Lowest energy at 3 flux quanta per cell in a rectangular lattice with plane group p2mm

A spinless charge in the infinite plane has H = (−i∇ − A)² + V, with

V = −0.05 C₁ + 0.05 C₂ − 0.1 C₃
C₁ = cos x
C₂ = cos y
C₃ = cos x cos y

The coordinates are the phases bᵢ·r of the cell's reciprocal basis, so ∇² = ∂x² + 2∂y², with energies in units of ħ²b₁²/2m. Reciprocal vectors G = (h, j) have integer entries, and |G|² = h² + 2j². Lengths are in units of 1/b₁. The field B = curl A is uniform, and B times the cell's area is 2π × 3. Bound the bottom E₀ of the spectrum.

Bounds are rounded outwards (lower ones down, upper ones up) unless marked ≈, and the factors exp(−X/2) and √(1 − exp(−X)) below are rounded up. Percentages come from the printed numbers.

The cell's area is 4π²/√2, so B ≈ 0.6752372, and without V the Landau levels are (2n + 1)B. Term by term V ≥ −(0.05×1 + 0.05×1 + 0.1×1) = −0.2, and subdividing the cell proves V ≥ v = −0.101. Hence E₀ ≥ B + v ≥ 0.5742. By the diamagnetic inequality, E₀ is also at least its value with no field, which plane waves put above −0.0026. To mix the two, let K = (−i∇ − A)² ≥ B and write H = 0.9K + (0.1K + V). The bracket is at least the bottom of −0.1∇² + V, which plane waves put above −0.0178. So E₀ ≥ 0.9B − 0.0178 ≥ 0.5899, better than either.

Let P project on the lowest Landau level. It turns a wave exp(iG·r) into exp(−X/2) times a unitary, with X = |G|²/2B. These are the waves of V and V²:

wave | G² | sum of coefficients' sizes ≤ | X | exp(−X/2) ≤
C₁ | 1 | 1 | 0.740 | 0.691
C₂ | 2 | 1 | 1.481 | 0.477
C₃ | 3 | 1 | 2.22 | 0.330
C₄ = cos 2x | 4 | 1 | 2.96 | 0.228
C₅ = cos 2x cos y | 6 | 1 | 4.44 | 0.109
C₆ = cos 2y | 8 | 1 | 5.92 | 0.052
C₇ = cos x cos 2y | 9 | 1 | 6.66 | 0.036
C₈ = cos 2x cos 2y | 12 | 1 | 8.89 | 0.012

So ‖PVP‖ ≤ 0.05×0.691 + 0.05×0.477 + 0.1×0.33 = 0.0914. Each wave leaks out of the level with amplitude √(1 − exp(−X)), so the squared coupling to higher levels is at most (0.05×0.724 + 0.05×0.879 + 0.1×0.945)² ≤ 0.0306. It's also at most ‖PV²P‖, and
V² = 0.005 − 0.005 C₁ + 0.005 C₂ − 0.005 C₃ + 0.00375 C₄ + 0.005 C₅ + 0.00375 C₆ − 0.005 C₇ + 0.0025 C₈
makes that at most 0.005 + 0.005×0.691 + 0.005×0.477 + 0.005×0.33 + 0.00375×0.228 + 0.005×0.109 + 0.00375×0.052 + 0.005×0.036 + 0.0025×0.012 ≤ 0.0143. The two blocks of H are at least B − 0.0914 ≥ 0.58383 and 3B + v ≥ 1.92471. The 2×2 matrix with that diagonal and squared coupling 0.0143 gives E₀ ≥ 0.5732, which is no improvement. From above, the level's Gaussian state damps each wave by exp(−X). Centred at (0, 1)π, where C₁ ≈ 1.00, C₂ ≈ −1.00 and C₃ ≈ −1.00, it gives E₀ ≤ 0.6509.

The unitaries for (1, 0) and (0, 1) commute up to exp(±2πi × 1/3), so they reduce to 3×3 clock and shift matrices, times phases exp(iθ₁) and exp(iθ₂). Now let P keep N levels. At each θ, Ritz's method gives an upper bound. Any E < (2N + 1)B + v is a lower one if no eigenvalue falls below it on subtracting [PV²P − (PVP)²]/[(2N + 1)B + v − E] (Schur). The best state's energy is stationary in θ, so a grid of half-spacing δ misses it by at most ½Σ|V(G)|(|h| + |j|)²δ² ≈ 0.250δ², an allowance that the lower bounds include.

N | (2N + 1)B + v | E₀ ≥ | E₀ ≤ | width/(B − E₀) | allowance for θ | time
1 | 1.92 | 0.63887 | 0.63960 | 2.0% | 1.0×10⁻⁵ | 0.7 s
2 | 3.28 | 0.63918 | 0.63949 | 0.86% | 1.0×10⁻⁵ | 0.4 s
4 | 5.98 | 0.639280 | 0.639367 | 0.24% | 1.0×10⁻⁵ | 0.6 s
8 | 11.38 | 0.639297 | 0.639309 | 0.033% | 1.0×10⁻⁵ | 0.8 s

So 0.639297 ≤ E₀ ≤ 0.639309, and the lattice lowers the energy by between 0.035928 and 0.035941. The lowest level's upper bound alone finds 99% of the proved 0.035928. At other fields:

flux quanta | B | E₀ | B − E₀
0 | 0 | [−0.0026, −0.0025] | [0.0025, 0.0026]
2 | 0.45016 | [0.4167, 0.4168] | [0.0333, 0.0335]
3 | 0.6752372 | [0.639297, 0.639309] | [0.035928, 0.035941]
6 | 1.35047 | [1.3019, 1.3021] | [0.0483, 0.0486]